Shifting the density of four strictly correlated atoms on 8 sites of a triangular lattice

A finite lattice model has four atoms, at most one per site. Along two unit vectors at 60°, the sites are A (2,0), B (3,0), C (2,1), D (3,1), E (0,2), F (1,2), G (2,2), H (1,3):

    A B
     C D
  E F G
     H

The soft-core pair energy 100/(1 + r⁶/8) is rounded to w = 89, 23, 11, 2 at squared distances r² = 1, 3, 4, 7. For 0 ≤ x ≤ 0.7 the mean occupations are ρ = A 0.5, B 0.2 + x, C 0.4, D 0.2 + x, E 1 − x, F 0.6, G 0.4, H 0.7 − x. A plan is a mixture of configurations (lists of occupied sites) with these means, and V(x) is the least mean repulsion of any plan.

The pair energies are
   B  C  D  E  F  G  H
A 89 89 23 11 23 11  2
B    89 89  2 11 23  2
C       89 23 89 89 23
D           2 23 89 11
E             89 11 23
F                89 89
G                   89

Lower bounds. For a potential u on the sites, let c be the least of repulsion minus summed u over the 70 configurations. Averaging over a plan gives V(x) ≥ c + Σ u_i ρ_i(x), a line of slope u_B + u_D − u_E − u_H. Each u below is optimal at the stated x, and a configuration that attains c is in brackets.
1. At x = 0, u = (9, 0, 120, 9, 63, 174, 96, 87) has c = 171 − 279 = −108 (ACEH) and Σuρ = 321 − 141x, so V ≥ 213 − 141x.
2. At x = 0.7, u = (108, 177, 240, 219, 0, 108, 174, 21) has c = 258 − 612 = −354 (ABDF) and Σuρ = 378.3 + 375x, so V ≥ 24.3 + 375x.
3. Lines 1 and 2 cross at x ≈ 0.37, where u = (42, 87, 132, 87, 0, 99, 75, 0) has c = 258 − 315 = −57 (ABDF) and Σuρ = 198 + 174x, so V ≥ 141 + 174x.
4. Lines 1 and 3 cross at x ≈ 0.23, where u = (12, 15, 111, 24, 0, 99, 75, 0) has c = 234 − 198 = 36 (ACEG) and Σuρ = 147.6 + 39x, so V ≥ 183.6 + 39x.
5. Lines 2 and 3 cross at x ≈ 0.58, where u = (42, 108, 174, 150, 0, 111, 108, 0) has c = 258 − 411 = −153 (ABDF) and Σuρ = 252 + 258x, so V ≥ 99 + 258x.
6. Lines 1 and 4 cross at x ≈ 0.16, where u = (9, 0, 108, 9, 9, 108, 72, 9) has c = 234 − 198 = 36 (ACEG) and Σuρ = 158.4 − 9x, so V ≥ 194.4 − 9x.
7. Lines 3 and 4 cross at x ≈ 0.32, where u = (21, 66, 111, 66, 0, 99, 75, 0) has c = 147 − 162 = −15 (ABEG) and Σuρ = 170.7 + 132x, so V ≥ 155.7 + 132x.
8. Lines 3 and 5 cross at x = 0.5, where u = (42, 96, 174, 117, 0, 132, 96, 9) has c = 258 − 387 = −129 (ABDF) and Σuρ = 257.1 + 204x, so V ≥ 128.1 + 204x.
9. Lines 2 and 5 cross at x ≈ 0.64, where u = (63, 132, 195, 174, 0, 108, 129, 21) has c = 258 − 477 = −219 (ABDF) and Σuρ = 301.8 + 285x, so V ≥ 82.8 + 285x.
10. Lines 1 and 6 cross at x ≈ 0.14, where u = (9, 0, 108, 9, 63, 162, 72, 63) has c = 171 − 243 = −72 (ACEH) and Σuρ = 282.6 − 117x, so V ≥ 210.6 − 117x.
11. Lines 3 and 8 cross at x = 0.43, where u = (42, 87, 153, 108, 0, 111, 87, 0) has c = 258 − 348 = −90 (ABDF) and Σuρ = 222.6 + 195x, so V ≥ 132.6 + 195x.
12. Lines 5 and 8 cross at x ≈ 0.54, where u = (42, 108, 174, 141, 0, 120, 108, 9) has c = 258 − 411 = −153 (ABDF) and Σuρ = 261.9 + 240x, so V ≥ 108.9 + 240x.

Upper bounds. At both ends, and wherever the highest line changes, a plan attains it:
x = 0: 0.3 AEFG + 0.2 BEFH + 0.2 CDEH + 0.1 ACEH + 0.1 AEGH + 0.1 CEFH costs 0.3·234 + 0.2·216 + 0.2·171 + 0.1·171 + 0.1·147 + 0.1·336 = 213.
Lines 1 and 10, x = 2.4/24 = 0.1: 0.4 AEFG + 0.2 BCEH + 0.2 CDEH + 0.1 ADFH + 0.1 BEFH costs 0.4·234 + 0.2·162 + 0.2·171 + 0.1·171 + 0.1·216 = 198.9.
Lines 10 and 6, x = 16.2/108 = 0.15: 0.3 AEFG + 0.25 BCEH + 0.15 ADFH + 0.15 CDEH + 0.1 BEFG + 0.05 ADEF costs 0.3·234 + 0.25·162 + 0.15·171 + 0.15·171 + 0.1·225 + 0.05·171 = 193.05.
Lines 6 and 4, x = 10.8/48 = 0.225: 0.25 BEFG + 0.225 ADFH + 0.175 BCEH + 0.15 ACEG + 0.125 ADEF + 0.075 CDEH costs 0.25·225 + 0.225·171 + 0.175·162 + 0.15·234 + 0.125·171 + 0.075·171 = 192.375.
Lines 4 and 7, x = 27.9/93 = 0.3: 0.3 ADFH + 0.3 BCEG + 0.2 ADEF + 0.1 BCEH + 0.1 BEFG costs 0.3·171 + 0.3·237 + 0.2·171 + 0.1·162 + 0.1·225 = 195.3.
Lines 7 and 3, x = 14.7/42 = 0.35: 0.35 BCEG + 0.3 ADFH + 0.15 ADEF + 0.1 BDEF + 0.05 ABFG + 0.05 BCEH costs 0.35·237 + 0.3·171 + 0.15·171 + 0.1·216 + 0.05·246 + 0.05·162 = 201.9.
Lines 3 and 11, x = 8.4/21 = 0.4: 0.4 BCEG + 0.3 ADFH + 0.1 ABDF + 0.1 ADEF + 0.1 BDEF costs 0.4·237 + 0.3·171 + 0.1·258 + 0.1·171 + 0.1·216 = 210.6.
Lines 11 and 8, x = 4.5/9 = 0.5: 0.3 ABDF + 0.3 BCEG + 0.1 ADFG + 0.1 ADFH + 0.1 BDEF + 0.1 CDEH costs 0.3·258 + 0.3·237 + 0.1·258 + 0.1·171 + 0.1·216 + 0.1·171 = 230.1.
Lines 8 and 12, x = 19.2/36 = 8/15: 11/30 ABDF + 4/15 BCEG + 2/15 ADFG + 2/15 CDEH + 1/15 BDEF + 1/30 BDFH costs (11/30)·258 + (4/15)·237 + (2/15)·258 + (2/15)·171 + (1/15)·216 + (1/30)·225 = 236.9.
Lines 12 and 5, x = 9.9/18 = 0.55: 0.4 ABDF + 0.25 BCEG + 0.15 CDEH + 0.1 ADFG + 0.05 BDEF + 0.05 BDFG costs 0.4·258 + 0.25·237 + 0.15·171 + 0.1·258 + 0.05·216 + 0.05·324 = 240.9.
Lines 5 and 9, x = 16.2/27 = 0.6: 0.4 ABDF + 0.2 BCEG + 0.1 ADEG + 0.1 BCDF + 0.1 BDFG + 0.1 CDEH costs 0.4·258 + 0.2·237 + 0.1·147 + 0.1·390 + 0.1·324 + 0.1·171 = 253.8.
Lines 9 and 2, x = 58.5/90 = 0.65: 0.35 ABDF + 0.2 BCDF + 0.15 ADEG + 0.15 BCEG + 0.05 BCDH + 0.05 BDEG + 0.05 BDFG costs 0.35·258 + 0.2·390 + 0.15·147 + 0.15·237 + 0.05·303 + 0.05·216 + 0.05·324 = 268.05.
x = 0.7: 0.3 ABDF + 0.3 BCDF + 0.1 ABDG + 0.1 ADEG + 0.1 BCEG + 0.1 BDEG costs 0.3·258 + 0.3·390 + 0.1·324 + 0.1·147 + 0.1·237 + 0.1·216 = 286.8.
Mixing neighbouring plans attains it in between, so V is exact throughout. Its greatest sag below its end-to-end chord is 49.33, and relative to that the largest gap was 88% with 2 lines, 24% with 3, 14% with 4, 6.0% with 5, 4.3% with 6 or 7, 2.1% with 8, 2.0% with 9, 1.3% with 10 and 0.41% with 11.

At a kink two potentials are optimal, so their difference stops a combination of counts n from fluctuating:
x | slope | in every optimal plan
0.1 | −141 → −117 | 2n(GH) + n(CF) = 3
0.15 | −117 → −9 | n(EFH) = 2
0.225 | −9 → 39 | 2n(BD) + n(ACG) = 3
0.3 | 39 → 132 | 17n(B) + 14n(D) + 3n(A) = 17, and also n(AB) = 1
0.35 | 132 → 174 | n(ABCD) = 2
0.4 | 174 → 195 | 7n(CD) + 4n(FG) = 11
0.5 | 195 → 204 | 4n(CF) − 3n(AE) = 1
8/15 | 204 → 240 | 2n(D) + n(BG) − n(F) = 2
0.55 | 240 → 258 | n(D) − n(FH) = 0
0.6 | 258 → 285 | n(BD) − 7n(E) − 8n(F) = −6, and also n(EF) = 1
0.65 | 285 → 375 | n(EFH) = 1
For any bias b between −117 and −9, V(x) − bx is least at x = 0.15.